Bounds on the spin states of ions of spin 1/2 and 1 joined by two ligands at 105°

The cluster has seven orbitals and 11 electrons, with model parameters in eV:
- ion A: orbital d₁ at ε = 0; U = 3
- ligands L and M: orbitals x and y at ε = −6; U = 4, J = 1.2
- ion B: orbitals d₁ and d₂ at ε = −2; U = 3, J = 0.5
Each atom has Σ εᵢnᵢ + U Σ nᵢ↑nᵢ↓, plus Kanamori's (U − 5J/2)nᵢnⱼ − 2J Sᵢ·Sⱼ + J(c†ᵢ↑c†ᵢ↓cⱼ↓cⱼ↑ + h.c.) for each pair of its orbitals. The hopping −t Σσ (c†ᵢσ cⱼσ + h.c.) has t = 0.95 for A(d₁)–L(x) and A(d₁)–M(x); t = −0.95 for B(d₁)–L(x) and B(d₁)–M(x); t = 0.73 for A(d₁)–L(y), B(d₁)–L(y), A(d₁)–M(y) and B(d₁)–M(y).

E(S) is this finite model's lowest energy with total spin S, measured from −26.5 eV, the rounded minimum without hopping. Which spin is lowest, and how much of the Hilbert space does a proof need?

Bounds are rounded outwards (lower ones down, upper ones up, after a tiny safety margin that can shift even round values). Unless stated otherwise, differences and percentages come from the printed numbers.

Write n(s) for an atom with n electrons and spin s. The atomic multiplets used below are
- A: 0(0) at 0; 1(1/2) at 0; 2(0) at 3
- L and M: 2(1) at −11.6; 2(0) at −9.2 and −6.8; 3(1/2) at −12; 4(0) at −12
- B: 1(1/2) at −2; 2(1) at −2.5; 2(0) at −1.5; 3(1/2) at 0.5

Sort the states of spin S into classes by the multiplet on each atom, merging classes that differ by a symmetry of the bond pattern. If a state's parts have lengths xₖ, then ⟨H⟩ ≥ Σ fₖxₖ² − 2Σ τₖₗxₖxₗ, where fₖ is class k's atomic energy and τₖₗ, for l < k, is the norm of the hopping between two classes. So this comparison matrix's lowest eigenvalue bounds E(S) from below. H also conserves the parity of the electron count in each of {A(d₁), L(x), L(y), M(x), M(y), B(d₁)} and B(d₂), so each parity sector can have its own matrix, and E(S) is at least the least of their bounds. Numerically a lowest state lies in (even, odd) for S = 1/2 and 3/2. There the matrix has 11 classes for S = 1/2 and five classes for S = 3/2.

class | A L M B | f | τ to earlier rows, S = 1/2 | τ to earlier rows, S = 3/2 | x² at the bound, S = 1/2 | true weight
1 | 1(1/2) 4(0) 4(0) 2(1) | 0 | – | – | 0.334 | 0.679
2 | 1(1/2) 4(0) 4(0) 2(0) | 1 | – | no such state | 0.118 | 0.0003
3 | 0(0) 4(0) 4(0) 3(1/2) | 3 | – | no such state | 0.049 | 0.005
4 | 1(1/2) 4(0) 3(1/2) 3(1/2) | 3 | 1.69 to 1, 1.69 to 2, 2.40 to 3 | 1.69 to 1 | 0.256 | 0.144
5 | 2(0) 4(0) 3(1/2) 2(1) | 3 | 1.69 to 1 | 1.69 to 1 | 0.113 | 0.141
6 | 2(0) 4(0) 4(0) 1(1/2) | 3.5 | 2.08 to 5 | no such state | 0.025 | 0.004
7 | 2(0) 4(0) 3(1/2) 2(0) | 4 | 1.69 to 2, 1.20 to 6 | no such state | 0.039 | 0.0007
8 | 2(0) 3(1/2) 3(1/2) 3(1/2) | 6 | 1.69 to 4, 1.47 to 5, 1.47 to 7 | 1.69 to 4, 1.69 to 5 | 0.038 | 0.016
9 | 2(0) 4(0) 2(1) 3(1/2) | 6.4 | 1.20 to 4, 0.599 to 5, 1.04 to 7 | 1.20 to 4, 1.20 to 5 | 0.013 | 0.003
10 | 2(0) 4(0) 2(0) 3(1/2) | 8.8 | 1.20 to 4, 1.04 to 5, 0.599 to 7 | no such state | 0.009 | 0.006
11 | 2(0) 4(0) 2(0) 3(1/2) | 11.2 | 1.20 to 4, 1.04 to 5, 0.599 to 7 | no such state | 0.006 | 0.0006

With their entries unrounded, the matrices' lowest eigenvalues are at least −2.468 and −1.631. Next, keep all states below a cut in f. Alone they give an upper bound. Keeping their coupling to the rest, whose own block is replaced by floors from its comparison matrix, gives a lower bound. For S = 1/2 the cuts keep 1, 4, 40, 82 and 108 of 112 states. The last row is a verified diagonalization, and the others took 0.2 s in all.

method | E(1/2) | E(3/2)
classes by charge alone | ≥ −2.914 | ≥ −1.741
classes by multiplet | ≥ −3.132 | ≥ −1.741
classes by multiplet and parity | ≥ −2.468 | ≥ −1.631
cut at 1 eV | [−2.468, 0.001] | [−1.631, 0.001]
cut at 3 eV | [−2.468, 0.001] | [−1.631, 0.001]
cut at 6 eV | [−1.661, −1.347] | [−1.509, −1.326]
cut at 10 eV | [−1.540, −1.532] | [−1.509, −1.508]
cut at 16 eV | [−1.540, −1.539] | [−1.509, −1.508]
all states | [−1.5400, −1.5399] | [−1.5089, −1.5088]

For S = 1/2 the multiplet bound in the sector shown misses the last row's upper end by 0.9281 eV, or 60% of |E(1/2)|, which measures the gain from hopping. Making the true state's couplings between classes all negative accounts for 0.1% of the unrounded slack; that part is interference around loops of classes. Finer classes needn't help: for S = 1/2, splitting the charge classes by multiplet lowers the bound. The ground state is a doublet, and the quartet is 31.0 to 31.2 meV higher. Given its upper bound, the rows down to the cut at 6 eV already exclude the other spin shown.

With every hopping scaled, the bound by multiplet and parity and a numerical eigenvector give these brackets.

factor | E(1/2) | E(3/2) | width/|E(1/2)|
0.25 | [−0.1264, −0.1173] | [−0.1184, −0.1171] | 7.8%
0.5 | [−0.576, −0.445] | [−0.459, −0.442] | 29%
1.5 | [−5.313, −3.408] | [−3.166, −2.863] | 56%
2 | [−8.494, −5.697] | [−4.861, −4.351] | 49%